4 fermions (3 up, 1 down) with Coulomb, linear and harmonic forces in 3D

In the 3D continuum (ħ = 1), 4 fermions (3 up, 1 down) have H = Σ pᵢ²/2 + Σ (−1/rᵢⱼ + rᵢⱼ + rᵢⱼ²), with 6 pairs. Bound the lowest energy E at zero total momentum.

Final and intermediate bounds are rounded outwards (lower ones down, upper ones up), with their coefficients rounded in the safe direction. Gaps come from the printed numbers.

1. Hall and Post's identity. At zero total momentum Σ pᵢ² = Σ (pᵢ − pⱼ)²/4, so H is 1/2 of a sum over pairs of h = −∇² − 2/r + 2r + 2r². Total spin at least 1 makes at least 3·4·2/8 + 1 = 4 of the 6 pairs triplets on average, and those are odd in r. Odd levels lie higher, so that least number is the worst case.

2. A Coulomb envelope. Positive powers of r are convex in 1/r, so they lie above their tangents, and −∇² − g/r ≥ −g²/(2ℓ + 2)² at angular momentum ℓ.
Touching at r = 0.6, h ≥ −∇² + 4.56 − 3.584/r ≥ 4.56 − 3.584²/4 ≥ 1.348 for even pairs.
Touching at r = 1, h ≥ −∇² + 10 − 8/r ≥ 10 − 8²/16 = 6 for odd pairs.
So E ≥ 1.348 + 2·6 ≥ 13.34.

3. Local energies. If φu > 0 and Q = r(h − ε)(φu)/φ ≥ 0, then h ≥ ε at that angular momentum, by Barta's inequality. The polynomial u is the series solution of Q = 0, cut off and rounded down.
Even pairs are lowest at ℓ = 0.
ε = 2.56, φ = exp(−1.4r − 0.56r²): Q = −ru″ − (2 − 2.8r − 2.24r²)u′ + (0.8 − 1.16r − 1.136r² + 0.7456r³)u.
Then u = 1 + 0.4r gives Q ≥ 0.28r − 0.704r² + 0.291r³ + 0.298r⁴ ≥ r(r − 0.620)²(0.6605 + 0.298r), term by term.
ε = 2.63, φ = exp(−1.8r − 0.56r²): Q = −ru″ − (2 − 3.6r − 2.24r²)u′ + (1.6 − 2.51r − 2.032r² + 0.7456r³)u.
Then u = 1 + 0.8r + 0.275r² gives Q ≥ 0.172r² − 0.3383r³ + 0.03768r⁴ + 0.2050r⁵ ≥ r²(r − 0.69)²(0.320 + 0.2050r), term by term.
ε = 2.652, φ = exp(−2.1r − 0.56r²): Q = −ru″ − (2 − 4.2r − 2.24r²)u′ + (2.2 − 3.702r − 2.704r² + 0.7456r³)u.
Then u = 1 + 1.1r + 0.556r² + 0.131r³ gives Q ≥ 0.002r + 0.0094r² + 0.1425r³ − 0.2880r⁴ + 0.06032r⁵ + 0.09767r⁶ ≥ r³(r − 0.807)²(0.2179 + 0.09767r), term by term.
Odd pairs are lowest at ℓ = 1.
ε = 7.29, φ = r·exp(−1.3r − 0.56r²): Q = −ru″ − (4 − 2.6r − 2.24r²)u′ + (3.2 − 3.38r − 0.912r² + 0.7456r³)u.
Then u = 1 + 0.8r gives Q ≥ 1.26r − 1.83r² + 0.016r³ + 0.596r⁴ ≥ r(r − 1.01)²(1.219 + 0.596r), term by term.
ε = 7.39, φ = r·exp(−1.7r − 0.56r²): Q = −ru″ − (4 − 3.4r − 2.24r²)u′ + (4.8 − 4.68r − 1.808r² + 0.7456r³)u.
Then u = 1 + 1.2r + 0.516r² gives Q ≥ 1.249r² − 1.528r³ − 0.03821r⁴ + 0.3847r⁵ ≥ r²(r − 1.19)²(0.8773 + 0.3847r), term by term.
ε = 7.43, φ = r·exp(−2r − 0.56r²): Q = −ru″ − (4 − 4r − 2.24r²)u′ + (6 − 5.83r − 2.48r² + 0.7456r³)u.
Then u = 1 + 1.5r + 0.917r² + 0.276r³ gives Q ≥ 0.005r² + 0.7556r³ − 0.9102r⁴ − 0.0007648r⁵ + 0.2057r⁶ ≥ r³(r − 1.22)²(0.5011 + 0.2057r), term by term.
The first polynomials give E ≥ 2.56 + 2·7.29 = 17.14, and the last E ≥ 2.652 + 2·7.43 ≥ 17.51.

4. A trial state. Fill the unit oscillator's orbitals, labelled by Cartesian quanta: (0,0,0) (1,0,0) (0,1,0) for spin up; (0,0,0) for spin down. The pair distribution follows from the form factors ⟨a|e^(ik·r)|b⟩, quoted without e^(−x/2), where x = k²/2. Each mode contributes the Laguerre polynomial Lₙ(y) on the diagonal, and the squared modulus (m!/n!)y^(n−m)[Lₘ^(n−m)(y)]² between m < n quanta, with y half the square of that component of k. The squared form factors between different orbitals average to x/3 for (0,0,0)(1,0,0), (0,0,0)(0,1,0); x²/15 for (1,0,0)(0,1,0).
Averaged over directions, the square of the diagonal form factors' sum is 16 − 16x/3 + 8x²/15.
Exchange removes the sum of all squared moduli, 3 + 8x²/15 (spin up) and 1 (spin down).
Halving the rest, Σ⟨e^(ik·rᵢⱼ)⟩ = (6 − 8x/3)e^(−x). By Fourier transformation, xʲe^(−x) adds to ⟨rˢ⟩ the Gaussian's value times (−s/2)(1 − s/2)…(j − 1 − s/2).
In Σ⟨1/rᵢⱼ⟩ the powers of x count as 1, 1/2 times √(2/π), which gives (6 − 4/3)·√(2/π) ≥ 3.7234.
In Σ⟨rᵢⱼ⟩ the powers of x count as 1, −1/2 times 2√(2/π), which gives (6 + 4/3)·2√(2/π) ≤ 11.703.
In Σ⟨rᵢⱼ²⟩ the powers of x count as 1, −1 times 3, which gives (6 + 8/3)·3 = 26.
No particle can lose a quantum, so the centre of mass is in its ground state, and the relative motion has the oscillator energy 2 + 9/2 = 13/2, half of it kinetic.

5. The upper bound. Stretching that state by t gives ⟨H⟩ ≤ 13/(4t²) − 3.7234/t + 11.703t + 26t². At t = 0.5, E ≤ 17.91.

Result: 17.51 ≤ E ≤ 17.91. Relative to the trial state's kinetic energy, (13/4)/0.5² = 13.0, the gaps are 35.2% (Coulomb envelope), 5.9% (first polynomial) and 3.1% (last polynomial). The pair's numerical solution, which guided each ε, would give 17.59 (uncertified).